Ground state of 13 particles with the Yukawa repulsion exp(−r)/r on a cone

13 identical classical particles lie on the cone z = 2ρ, ρ ≤ 1 (ρ is the distance from the z axis). Each of the 78 pairs adds v = exp(−r)/r, with r the straight-line distance. Enclose the lowest energy E₀ over all configurations.

Bounds, including the cost of any other n, are rounded outwards (lower ones down, upper ones up). Gaps come from the printed bounds.

The tangent in r² at r = 1.84 gives v ≥ 0.20887 − 0.036203r² (rounded outwards). All points lie in a ball of squared radius 1.5625, so Σ_pairs r² ≤ 264.0625, and E₀ ≥ 6.7. A regular 13-gon at ρ = 1 has the distances 0.479, 0.929, 1.326, 1.646, 1.87, 1.985. Unrounded, they give v = 1.295, 0.4247, 0.2002, 0.1172, 0.08241, 0.06917, so E₀ ≤ 28.5.

The best of 600 numerical descents (point group Cs), with its particles grouped by place on the meridian, and with distances and energies from the unrounded positions:
particles | ρ | z | azimuths φ (°) | nearest r | Σv within
1 | 0 | 0 | – | 0.625 | 0
1 | 0.28 | 0.559 | 269 | 0.625 | 0
1 | 0.51 | 1.02 | 89 | 0.914 | 0
2 | 0.601 | 1.203 | 197 341 | 0.866 | 0.27881
8 | 1 | 2 | 0 45 89 133 178 225 269 313 | 0.75 to 0.76 | 7.19553
Pairs between rows add 0.85637 (1 with 2), 0.28038 (1 with 3), 0.38752 (1 with 4), 0.38238 (1 with 5), 0.43849 (2 with 3), 0.97151 (2 with 4), 0.77956 (2 with 5), 0.86682 (3 with 4), 1.39444 (3 with 5), 3.49872 (4 with 5). The total, verified and rounded up, gives E₀ ≤ 17.3306.

Let K(x, x′) = Σ_m K_m(s, s′) cos m(φ − φ′), s being the place on the meridian. If each K_m is a positive semidefinite form in a few functions of s, then Σ_ij K, with i = j included, is a sum of squares. Subtracting it and sharing the one-body terms among the pairs gives E₀ ≥ 78 min [v − 2K(x, x′) + W(x) + W(x′)] with W = −K(x, x)/12. With functions adapted to the trial configuration above, a semidefinite program picks K at sampled positions, and the minimum is then bounded rigorously on small cells that cover all positions. Its dual, the relaxed optimum, is a pair distribution that no configuration need have. The table gives its (uncertified) particle count and mean z in zones cut midway between the rows above, omitting zones with under 0.01 and merging neighbours whose means nearly coincide. Gaps are relative to 13a|v′(a)| = 14.2, with a = 0.754 the median nearest distance.
functions for m = 0, 1, … | relaxed optimum | lower bound | gap | seconds
4 1 1 | 1.23 at ≈0, 2.13 at 0.82, 0.19 at 1.15, 9.45 at 2 | 12.36 | 35% | 4.7
5 3 2 1 | 1.22 at ≈0, 0.12 at 0.65, 2.19 at 0.91, 0.03 at 1.22, 9.44 at 1.99 | 15.77 | 11% | 4.6
7 5 3 2 2 1 | 1.02 at ≈0, 0.88 at 0.64, 1.33 at 1, 1.11 at 1.15, 8.66 at 2 | 17.119 | 1.5% | 5.8
9 7 6 4 4 3 2 1 1 | 1 at ≈0, 0.98 at 0.59, 0.93 at 1.02, 1.79 at 1.16, 8.3 at 2 | 17.2955 | 0.25% | 9.8
12 10 9 8 6 5 5 4 3 2 1 1 1 | 1 at ≈0, 0.95 at 0.58, 1.31 at 1.04, 1.46 at 1.18, 8.28 at 2 | 17.3019 | 0.20% | 16

A harmonic costs nothing on a thin ring where its own sum vanishes. On the trial's largest row, the unrounded angles give Σ_ij cos m(φ − φ′) = 0.001, 0.01, 0.01, 3×10⁻⁷, 0.03, 0.08, 0.06, 63.41, 0.09, 0.27, 0.12, 3×10⁻⁵ for m = 1 to 12. Of the best kernel's gap of 0.0287 (with shares from unrounded values), 46% is the trial's Σ_ij K, led by m = 0 (25%), m = 2 (8%) and m = 5 (6%). Passing from sampled positions to whole cells loses 28%, and the rest is pairs above the minimum.

The number n of particles with z < 1.625 is 5 in the trial and 4.72 in the best kernel's relaxed optimum. Once n is fixed, pairs with two, one or no particles there can have separate minima. For n = 5 a new kernel gives 10 × 0.2442061 + 40 × 0.2235737 + 28 × 0.2121143 ≥ 17.3242. One more kernel is made for n = 0 to 4 together and one for n = 6 to 13 together (27 s in all), and each n takes the best bound from any kernel, the earlier ones included:
n | E, at least
0 to 2 | 18.0535
3 | 17.7983
4 | 17.4255
5 | 17.3242
6 | 17.7887
7 | 18.3440
8 to 13 | 18.8306
Every ground state thus has n = 5, and any other n costs at least 0.094 more. In all, 17.3242 ≤ E₀ ≤ 17.3306, a gap of 0.045% against the tangent's 75%.